The second electron miniband of a CdTe/CdMgTe superlattice with five layers in 15.5 nm

At zero in-plane momentum, an electron's envelope u(z) has H = −(d/dz) p (d/dz) + V, with p = (38.1/m) meV nm² for a relative mass m. These model layers repeat without end:

layer | material | d (nm) | V (meV) | m
1 | Cd0.7Mg0.3Te | 2 | 360 | 0.12
2 | CdTe | 5 | 0 | 0.1
3 | Cd0.7Mg0.3Te | 1.5 | 360 | 0.12
4 | CdTe | 5 | 0 | 0.1
5 | Cd0.9Mg0.1Te | 2 | 120 | 0.11

Enclose miniband 2 for all Bloch vectors, in meV.

All bounds are rounded outwards (lower ones down, upper ones up). Widths, gaps and percentages come from the printed bounds.

A free (Neumann) cut lets u jump, so it can only lower the levels. A hard (Dirichlet) one forces u = 0, and can only raise them. Neither leaves any dependence on the Bloch vector. Cutting all five interfaces leaves boxes with levels V + p(jπ/d)², from j = 0 if free and j = 1 if hard. Here p ≈ 317.5, 381.0, 317.5, 381.0, 346.36 and pπ²/d² ≈ 783.4, 150.4, 1393, 150.4, 854.6. Rounded outwards, the free levels start 0, 0, 120 and the hard ones 151, 151, 602.

Cutting through the middles of layers 1 and 3 leaves two wells.

between layers | lowest free levels ≥ | lowest hard levels ≤
1 and 3 | 56.7, 224.6 | 85.5, 342.6
3 and 1 | 50.9, 186.5 | 65.8, 244.9

Sorted, these put miniband 2 in [56.7, 85.5] and miniband 3 above 186.5, which proves a gap between them.

Each level is certified by a count. A layer's solution with end values u and w gives ⟨H − E⟩ = a(u² + w²) − 2buw, where q = √(|E − V|/p), a = pq cot qd and b = pq/sin qd (hyperbolic if E < V). Adding these forms gives an exact Schur complement, a cyclic matrix in which neighbouring interfaces couple by −b (the last by +b if u is antiperiodic). So the levels below E number Σ ⌊qd/π⌋, over layers with E > V, plus that matrix's negative pivots (Wittrick–Williams).

By Floquet theory the bottom of miniband 2 is the second antiperiodic level. At E = 71.2, with p and q unrounded in the later columns:

layer | E − V | q | qd | a | b
1 | −288.8 | 0.9537 | 1.907 | 316.46 | 91.93
2 | 71.2 | 0.4323 | 2.161 | −110.44 | 198.30
3 | −288.8 | 0.9537 | 1.431 | 339.55 | 153.63
4 | 71.2 | 0.4323 | 2.161 | −110.44 | 198.30
5 | −48.8 | 0.3754 | 0.751 | 204.55 | 157.92

From the interface before layer 1, the diagonal is 521.01, 206.02, 229.11, 229.11, 94.11 and the corner entry 157.92. These rounded entries have pivots 521, 190, 21.9, −847, 3.5, of the same signs as the exact ones, so the count is 0 + 1 = 1 and the bottom is above 71.2.

The top of miniband 2 is the second periodic level. At E = 75.9:

layer | E − V | q | qd | a | b
1 | −284.1 | 0.9459 | 1.892 | 314.31 | 92.68
2 | 75.9 | 0.4463 | 2.232 | −132.21 | 215.40
3 | −284.1 | 0.9459 | 1.419 | 337.69 | 154.39
4 | 75.9 | 0.4463 | 2.232 | −132.21 | 215.40
5 | −44.1 | 0.3568 | 0.714 | 201.63 | 159.31

From the interface before layer 1, the diagonal is 515.94, 182.10, 205.48, 205.48, 69.42 and the corner entry −159.31. These rounded entries have pivots 516, 165, −74.9, 524, −2.9, of the same signs as the exact ones, so the count is 0 + 2 = 2 and the top is below 75.9.

Bisecting on the same count gives the levels for each choice of cut:

cut at | bottom ≥ | top ≤ | excess over the last row's width | time
every interface | 0 | 151 | 3241% | –
every barrier | 56.7 | 85.5 | 537% | 0.3 s
middle of layer 1 only | 68.77 | 78.60 | 117% | 73 ms on average
middle of layer 2 only | 69 | 197 | 2732% | –
middle of layer 3 only | 61.4 | 79.2 | 294% | –
middle of layer 4 only | 58 | 176 | 2511% | –
middle of layer 5 only | 70.4 | 81.2 | 139% | –
no cut | 71.29 | 75.81 | – | 68 ms

The free cut in layer 3 loses about 9.9 at the bottom. Adding γu² just after it and subtracting γu² just before it changes nothing in the uncut crystal, but makes the bound 69.40 at γ = −260, 71.29 at γ = −510 and 68.39 at γ = −1000 meV nm. These γ are chosen from the uncut crystal's edge state, as about half, once and twice its p(du/dz)/u ≈ −513 there.

With no cut, the bottom is also at most 71.30 and the top at least 75.80, so the width lies in [4.50, 4.52]. Miniband 1 ends in [55.81, 55.82], so the gap below lies in [15.47, 15.49]. Miniband 3 starts in [197.56, 197.57], so the gap above lies in [121.75, 121.77].